A Landau-level droplet of ten spin-polarized fermions at L = 81 with Gaussian repulsion: bounds from smaller clusters

Ten spin-polarized fermions in the plane are restricted to one Landau level, with orbitals of angular momentum 0, 1, 2, … and total angular momentum L = 81, which leaves 9,418 states. A pair of relative angular momentum m (odd) has the energy V_m = (3/4)^m, as for a Gaussian potential in the lowest level. Bound the least interaction energy E.

Bounds are rounded outwards (lower ones down, upper ones up), the certificate's constant down, and the first term of each S(x) up. Gaps come from the printed numbers.

The energy is Σ V_m n_m, where n_m ≥ 0 is the mean number of pairs with that m, so conditions on the n_m bound it from below. The m of the 45 pairs sum to 10/2 times the part of L that isn't in the centre of mass, so Σ m n_m ≤ 10·81/2 = 405, a mean m ≤ 9. The optimum, on the convex hull of V_m, is n₉ = 45, with V₉ ≈ 0.07508, so E ≥ 45·0.07508 → 3.37.

The guiding-centre structure factor at wave number √x is a mean square. Averaged over directions, that says S(x) = 5 exp(x/2) + Σ n_m L_m(x) ≥ 0, with Laguerre's L_m. With the first term rounded up, that optimum has S(0.4) ≈ 6.11 + 45·(−0.492) ≈ −16.0. Imposing it at 19 points up to x = 5 gives 9.29, at n₁ ≈ 3.54, n₃ ≈ 8.63, n₅ ≈ 5.67, n₇ ≈ 11.44 and n₁₇ ≈ 15.71 (rounded afterwards). The rounded certificate is V_m ≥ 0.5157 − 0.0268 m + 0.447 L_m(0.4) + 0.0378 L_m(1.2) + 0.000114 L_m(4) for m = 1, 3, …, 81, so E ≥ 45·0.5157 − 0.0268·405 − 0.447·6.11 − 0.0378·9.12 − 0.000114·36.95 ≥ 9.27. The unrounded certificate, which isn't printed, proves the stronger 9.29.

Clusters give another bound. Let e_k(M) be the least energy of k particles with angular momentum M. Any k of the ten have the same energy per pair as the whole, and a mean internal M ≤ 81(k − 1)/9, so the lower convex hull of e_k over all M ≤ 81 bounds that energy. Only M near the mean are listed, but the hull also takes in the others, bounded by diagonalization or by the hull for k − 1.
k = 3, mean M ≤ 18: for M = 13 to 23, e₃ ≥ 0.6023, 0.578, 0.4027, 0.4027, 0.4027, 0.2693, 0.2693, 0.2693, 0.1799, 0.1799, 0.1799. The hull rests on M = 18, so E ≥ (45/3)·0.2693 ≥ 4.03.
k = 4, mean M ≤ 27: for M = 22 to 32, e₄ ≥ 1.0632, 1.0632, 1.028, 0.9738, 0.7973, 0.7973, 0.7803, 0.7534, 0.6, 0.6, 0.591. The hull rests on M = 26 and 30, so E ≥ (45/6)·[(3/4)·0.7973 + (1/4)·0.6] ≥ 5.60.

From above, the best single configuration, in the orbitals 0, 5, 6, 7, 8, 9, 10, 11, 12, 13, has n₁, n₃, …, n₁₅ ≈ 6.21, 6.69, 6.18, 4.55, 3.30, 3.31, 3.52, 3.45 and, from all its unrounded n_m, E ≤ 10.11. Diagonalization gives 5.39, 7.39, 5.97, 4.84, 3.82, 3.46, 3.35, 3.13 and E ≤ 9.82.
bound | largest matrix | E ≥ | gap/9.82 | time
pairs | 1 | 3.37 | 66% | –
pairs and S(x) | 1 | 9.29 | 5.4% | 80 ms
k = 3 | 44 | 4.03 | 59% | 10 ms
k = 4 | 378 | 5.60 | 43% | 0.2 s

For L = 78 to 83, the best of these methods, rerun at each L, put E in [9.69, 10.23], [9.55, 10.08], [9.42, 9.98], [9.29, 9.82], [9.15, 9.71], [9.02, 9.55].